The vertical singlet–triplet gap of NCl, by partitioning

NCl has a bond of 1.62 Å, with z pointing from N to Cl. Ĥ is the Coulomb Hamiltonian of 12 electrons (12 more are frozen) in 8 orbitals: 5σ² 6σ² 7σ² 2π⁴ 3π² of Hartree–Fock (ROHF) in cc-pVTZ, and the virtual combination closest to the STO-3G space. Its rounded integrals define a finite-basis problem, not the continuum one. Energies are in mEh, with totals counted from E(ROHF) = −513.896 Eh. The spin-averaged Fock levels are 5σ −1258 (60% on Cl), 6σ −922 (51% on Cl), 7σ −570 (60% on N), 2π −539 (93% on Cl), 3π −188 (93% on N) and 8σ 343 (51% on N). Percentages are uncertified weights of orbitals on atoms and, below, of vectors in excitations i → a of the ROHF determinant (only the largest are listed). The active orbitals are then relaxed to minimize the mean energy of the two states below (CASSCF), and keep their names.

Bound G = E(triplet) − E(singlet) between the lowest states of each spin in these orbitals (labels in C₂v), from growing sets of perturbatively selected configurations. Bounds are rounded outwards. Widths are taken from the printed bounds; other table entries, intermediate steps and diagnostics use unrounded values.

As an exception, the bounds on G come from the printed bounds on the two energies. The Ritz bound U is rounded up.

Each set starts from the heaviest configuration in its spin's lowest state, as found by an untimed diagonalization. The kept configurations give a Ritz bound U, with residual r. Replacing Ĥ's block among the others by anything smaller gives a lower bound, as a small Schur complement. Two choices are a flat floor q, and a scaled diagonal U + κ(D − U), with D each configuration's mean energy. The best q and κ are found from that whole block, and proved by Cholesky factorizations. For small r, the scaled bound is usually about U − e₂/κ, where e₂ = Σr²/(D − U) is the second-order correction.

The singlet (104 ¹A₁ states) starts from another filling of 3π². Left outside is a state that is 89% other fillings of 3π², too low for a useful κ. With a residual norm of 267.15 and q = 25, the flat bound is 58.99 − √(33.99² + 267.15²) ≈ −210.4.
kept | ms | U | ‖r‖ | q | flat bound | e₂ | κ | scaled bound | state that limits κ
1 | 13 | 93.0 | 267 | 25 | −210.4 | – | – | – | 89% other fillings of 3π²
4 | 11 | 54.9 | 211 | 254 | −108.6 | 39.4 | 0.40 | −32.9 | 67% 2π → 3π
7 | 17 | 42.4 | 192 | 314 | −78.1 | 28.2 | 0.49 | −13.8 | 37% 2π² → 3π²
15 | 12 | 22.8 | 126 | 487 | −24.3 | 9.98 | 0.51 | −1.0 | 43% 7σ 2π² → 3π² 8σ
27 | 12 | 15.7 | 69.5 | 488 | −0.8 | 3.02 | 0.62 | 10.2 | 40% 7σ 2π² → 3π² 8σ
47 | 15 | 13.23 | 32.9 | 489 | 8.45 | 0.464 | 0.67 | 12.49 | 54% 7σ² → 3π²
With 27 kept, the scaled bound is 2.5 under the uncertified 12.695, and the flat one 13. Plain U − e₂ is no bound: with 4 kept it gives 15.5, above that 12.695.

The triplet (96 ³A₂ states) starts from ROHF's occupations. Its largest second-order terms are 16.2 (7σ 2π → 3π 8σ), 14.4 (7σ² → 8σ²) and 2.78 (5σ² → 8σ²). With a residual norm of 235.30 and q = 211, the flat bound is 107.36 − √(103.64² + 235.30²) ≈ −149.8.
kept | ms | U | ‖r‖ | q | flat bound | e₂ | κ | scaled bound | state that limits κ
1 | 15 | 3.8 | 235 | 211 | −149.8 | 49.2 | 0.48 | −83.4 | 77% 2π → 3π
5 | 15 | −15.8 | 173 | 219 | −108.7 | 24.8 | 0.51 | −61.4 | 71% 2π → 3π
8 | 12 | −20.8 | 159 | 278 | −92.0 | 19.9 | 0.53 | −58.5 | 44% 2π² → 3π²
16 | 10 | −29.2 | 133 | 423 | −67.8 | 11.4 | 0.54 | −50.6 | 43% 2π² → 3π²
25 | 18 | −36.1 | 83.9 | 722 | −46.1 | 4.61 | 0.60 | −44.2 | 33% 6σ 2π² → 3π² 8σ
45 | 17 | −39.6 | 43.6 | 727 | −42.8 | 1.00 | 0.65 | −41.4 | 33% 6σ 2π² → 3π² 8σ
With 25 kept, the scaled bound is 3.6 under the uncertified −40.641, and the flat one 5.5. Ignoring the signs outside the kept 25, as Gershgorin's discs do, would cut κ from 0.60 to 0.03.

Factorizations show that no other symmetry of either spin in this space falls below its bound. Row by row, with the better lower bound, G lies in [−176.4, 214.2], [−116.3, 17.1], [−100.9, −7.0], [−73.4, −28.2], [−59.9, −46.3] and [−54.63, −52.09]. The last is [−1.487, −1.417] eV, with a width of 4.8% of the uncertified |G| = 53.34 mEh. In this space the triplet is lower, as row 3 is the first to show.

Varying N–Cl, with new orbitals and about 45% kept:
N–Cl | singlet | energy | triplet | energy | G
1.40 Å | ¹A₁, 95% other fillings of 3π² | [51.69, 52.43] | ³A₂, 96% ROHF's occupations | [8.9, 10.1] | [−43.53, −41.59]
1.62 Å | ¹A₁, 92% other fillings of 3π² | [12.49, 13.23] | ³A₂, 95% ROHF's occupations | [−41.4, −39.6] | [−54.63, −52.09]
1.90 Å | ¹A₁, 89% other fillings of 3π² | [31.96, 32.61] | ³A₂, 92% ROHF's occupations | [−32.5, −30.9] | [−65.11, −62.86]
2.20 Å | ¹A₁, 84% other fillings of 3π² | [67.5, 68.7] | ³A₂, 83% ROHF's occupations | [−7.2, −5.6] | [−75.9, −73.1]
2.60 Å | ¹A₁, 73% other fillings of 3π² | [7.6, 103.1] | ³A₂, 59% ROHF's occupations | [−54.5, 13.1] | [−157.6, 5.5]

So G falls at each step up to 2.20 Å.